Frustrating spins 3/2 and 5/2 on a triangle with a dangling site on each vertex

Sites 1, 2, 3 have spin s = 5/2; sites 4, 5, 6 have spin s = 3/2. H = Σ J Sᵢ·Sⱼ over 6 bonds:
J = 2 on 1–4, 2–5, 3–6
J = 1 on 1–3, 2–3
J = x on 1–2
As x rises from 0, bound the first point x* at which the ground state's total spin changes.

Bounds are rounded outwards (lower ones down, upper ones up), and the intercepts and slopes of the states' lines are rounded up. Percentages come from the printed bounds.

Write H = A + xB. For x ≤ 0, Lieb–Mattis applies to the sublattices {1,2,6} and {3,4,5}, of spins 2×5/2 + 3/2 = 13/2 and 5/2 + 2×3/2 = 11/2, so S = 1. Let E be the lowest energy with S = 1, and F that of the other 12 sectors. Certified diagonalization (<0.1 s) gives, at x = 0:
S | multiplets | energy ≥ | slope ⟨B⟩ ≤
0 | 52 | −39.536 | −0.698
1 | 147 | −43.031 | 5.026
2 | 215 | −40.964 | 5.227
3 | 247 | −37.924 | 5.416
4 | 243 | −33.911 | 5.577
The 8 sectors left out have energy ≥ −28.915.

Split B into solvable pieces:
  S₁·S₂ ≥ −(5/2)×(5/2 + 1) = −8.75
So B ≥ −8.75. By Weyl, F ≥ −40.964 − 8.75x while E's state at x = 0 gives E ≤ −43.03 + 5.026x, so x* ≥ 2.066/13.776 ≥ 0.149.

E and F are concave, so they lie above their chords and below their states' lines ⟨A⟩ + x⟨B⟩. The spin holds while one of E's lines is under F's chords, and has changed once one of F's lines is under E's chords. A coarse scan first finds the spin changed at x = 1, so start there.
x = 1: E ≥ −40.131 with line −36.637 − 3.493x, and F ≥ −41.497 (S = 0) with line −37.977 − 3.519x.
  −43.03 + 5.026x minus F's chord is −2.066 at 0 and 3.493 at 1, so x* ≥ 1×2.066/5.559 ≥ 0.37.
  −37.977 − 3.519x minus E's chord is 5.054 at 0 and −1.365 at 1, so x* ≤ 1×5.054/6.419 ≤ 0.79.
x = 0.5: E ≥ −40.821 with line −42.582 + 3.524x, and F ≥ −40.156 (S = 0) with line −39.216 − 1.878x.
  [0, 0.5] is safe: at worst, at 0.5, −40.820 < −40.156.
  −42.582 + 3.524x minus F's chord is −0.664 at 0.5 and 2.439 at 1, so x* ≥ 0.5 + 0.5×0.664/3.103 ≥ 0.606.
  −39.216 − 1.878x minus E's chord is 0.666 at 0.5 and −0.963 at 1, so x* ≤ 0.5 + 0.5×0.666/1.629 ≤ 0.705.
x = 0.75: E ≥ −40.14 with line −41.456 + 1.756x, and F ≥ −40.723 (S = 0) with line −38.719 − 2.671x.
  −42.582 + 3.524x minus F's chord is −0.664 at 0.5 and 0.784 at 0.75, so x* ≥ 0.5 + 0.25×0.664/1.448 ≥ 0.614.
  −38.719 − 2.671x minus E's chord is 0.7665 at 0.5 and −0.58225 at 0.75, so x* ≤ 0.5 + 0.25×0.7665/1.34875 ≤ 0.643.
x = 0.63: E ≥ −40.4116 with line −42.1332 + 2.733x, and F ≥ −40.4257 (S = 0) with line −38.9904 − 2.2781x.
  −42.1332 + 2.733x minus F's chord is −0.6107 at 0.5 and 0.01429 at 0.63, so x* ≥ 0.5 + 0.13×0.6107/0.62499 ≥ 0.6270.
  −38.9904 − 2.2781x minus E's chord is 0.69155 at 0.5 and −0.014003 at 0.63, so x* ≤ 0.5 + 0.13×0.69155/0.705553 ≤ 0.6275.

So 0.6270 ≤ x* ≤ 0.6275. The width is 0.080% of the lower end, and Weyl's bound reached 24% of that end. To first order in x, S = 0 would cross at (−39.536 + 43.031)/(5.026 + 0.698) ≈ 0.611. Classical spins start to cant near 0.500. Further diagonalization finds a ground state with S = 0 at x = 0.629, 1, 1.5 and 2; S = 1 at x = 3, 5 and 10.